Solvable potentials from below for a well between two plateaus

(a) A particle on the line has H = −d²/dx² + V with V = 36 tanh⁴x − 9 tanh²x − (1/4) tanh x (ħ²/2m = 1). E₀ < E₁ < … are its levels. Bound the first levels from below, each by its own solvable potential, and enclose the spacing E₁ − E₀.
(b) As in (a), with V = 60 tanh⁴x − 9 tanh²x − (1/4) tanh x.

Bounds are rounded outwards (lower ones down, upper ones up). Percentages and bounds on E₁ − E₀ come from the rounded numbers as printed.

(a) Put t = tanh x ∈ (−1, 1), so that t′ = 1 − t² and V = 36t⁴ − 9t² − t/4, which tends to 109/4 on the left and 107/4 on the right.

By the min–max principle, V ≥ V₀ + C everywhere puts each level at least C above the matching level of V₀. The best V₀ can differ for each n.

Level n = 0. The Rosen–Morse potential V₀ = 77t²/16 has levels eₙ = 77/16 − (7/4 − n)² while 7/4 − n > 0, and a continuum from 77/16. Since
  V − V₀ + 3/2 = 36t⁴ − 221t²/16 − t/4 + 3/2 = 36(t² − 1/5)² + (47/80)(t − 10/47)² + 157/4700 ≥ 0
min–max gives E₀ ≥ 7/4 − 3/2 = 1/4.

Level n = 1. The Rosen–Morse potential V₀ = 63t²/4 has levels eₙ = 63/4 − (7/2 − n)² while 7/2 − n > 0, and a continuum from 63/4. Since
  V − V₀ + 9/2 = 36t⁴ − 99t²/4 − t/4 + 9/2 = 36(t² − 7/20)² + (9/20)(t − 5/18)² + 199/3600 ≥ 0
min–max gives E₁ ≥ 19/2 − 9/2 = 5.

Level n = 2. The Rosen–Morse potential V₀ = 208t²/9 has levels eₙ = 208/9 − (13/3 − n)² while 13/3 − n > 0, and a continuum from 208/9. Since
  V − V₀ + 147/20 = 36t⁴ − 289t²/9 − t/4 + 147/20 = 36(t² − 9/20)² + (25/96)(t − 12/25)² + 41t²/1440 ≥ 0
min–max gives E₂ ≥ 53/3 − 147/20 = 619/60.

Upper bounds. The eigenvalues of H on any two-dimensional subspace, its Ritz values, lie above E₀ and E₁ in turn. Take φ = sech³x and the orthogonal χ = tφ. Matrix elements are taken as (g, Hh) = ∫(g′h′ + Vgh). Averaging over the normalized φ², (n + 6)⟨tⁿ⁺¹⟩ = n⟨tⁿ⁻¹⟩, so ⟨t⟩ = 0, ⟨t²⟩ = 1/7, ⟨t³⟩ = 0, ⟨t⁴⟩ = 1/21, ⟨t⁵⟩ = 0 and ⟨t⁶⟩ = 5/231. Then
  (φ, Hφ) = ⟨36t⁴ − t/4⟩ = 12/7
  (φ, Hχ) = ⟨36t⁵ + 3t³ − t²/4 − 3t⟩ = −1/28
  (χ, Hχ) = ⟨36t⁶ + 7t⁴ − t³/4 − 8t² + 1⟩ = 60/77 + 1/3 − 8/7 + 1 = 32/33
  ‖χ‖² = ⟨t²⟩ = 1/7
The Ritz values solve (E − 12/7)(E − 224/33) = 1/112, so E₀ ≤ 982/231 − √((586/231)² + 1/112) < 1.8 and E₁ ≤ 982/231 + √((586/231)² + 1/112) < 6.8.

So 0.2 ≤ E₀ ≤ 1.8 and 5.0 ≤ E₁ ≤ 6.8, which gives 3.2 ≤ E₁ − E₀ ≤ 6.6. Numerically (not certified) the levels are 1.64, 6.68 and 12.97, so the lower bounds 0.2, 5.0 and 10.3 miss by 29%, 33% and 53% of the first spacing.

(b) Put t = tanh x ∈ (−1, 1), so that t′ = 1 − t² and V = 60t⁴ − 9t² − t/4, which tends to 205/4 on the left and 203/4 on the right.

Level n = 0. The Rosen–Morse potential V₀ = 35t²/4 has levels eₙ = 35/4 − (5/2 − n)² while 5/2 − n > 0, and a continuum from 35/4. Since
  V − V₀ + 3/2 = 60t⁴ − 71t²/4 − t/4 + 3/2 = 60(t² − 3/20)² + (1/4)(t − 1/2)² + 7/80 ≥ 0
min–max gives E₀ ≥ 5/2 − 3/2 = 1.

Level n = 1. The Rosen–Morse potential V₀ = 238t²/9 has levels eₙ = 238/9 − (14/3 − n)² while 14/3 − n > 0, and a continuum from 238/9. Since
  V − V₀ + 11/2 = 60t⁴ − 319t²/9 − t/4 + 11/2 = 60(t² − 3/10)² + (5/9)(t − 9/40)² + 23/320 ≥ 0
min–max gives E₁ ≥ 13 − 11/2 = 15/2.

Level n = 2. The Rosen–Morse potential V₀ = 143t²/4 has levels eₙ = 143/4 − (11/2 − n)² while 11/2 − n > 0, and a continuum from 143/4. Since
  V − V₀ + 17/2 = 60t⁴ − 179t²/4 − t/4 + 17/2 = 60(t² − 3/8)² + (1/4)(t − 1/2)² ≥ 0
min–max gives E₂ ≥ 47/2 − 17/2 = 15.

Upper bounds. Take φ = sech⁴x and the orthogonal χ = tφ. Averaging over the normalized φ², (n + 8)⟨tⁿ⁺¹⟩ = n⟨tⁿ⁻¹⟩, so ⟨t⟩ = 0, ⟨t²⟩ = 1/9, ⟨t³⟩ = 0, ⟨t⁴⟩ = 1/33, ⟨t⁵⟩ = 0 and ⟨t⁶⟩ = 5/429. Then
  (φ, Hφ) = ⟨60t⁴ + 7t² − t/4⟩ = 20/11 + 7/9 = 257/99
  (φ, Hχ) = ⟨60t⁵ + 11t³ − t²/4 − 4t⟩ = −1/36
  (χ, Hχ) = ⟨60t⁶ + 16t⁴ − t³/4 − 10t² + 1⟩ = 100/143 + 16/33 − 10/9 + 1 = 1381/1287
  ‖χ‖² = ⟨t²⟩ = 1/9
The Ritz values solve (E − 257/99)(E − 1381/143) = 1/144, so E₀ ≤ 7885/1287 − √((4544/1287)² + 1/144) < 2.6 and E₁ ≤ 7885/1287 + √((4544/1287)² + 1/144) < 9.7.

So 1.0 ≤ E₀ ≤ 2.6 and 7.5 ≤ E₁ ≤ 9.7, which gives 4.9 ≤ E₁ − E₀ ≤ 8.7. Numerically (not certified) the levels are 2.52, 9.51 and 18.24, so the lower bounds 1.0, 7.5 and 15.0 miss by 22%, 29% and 46% of the first spacing.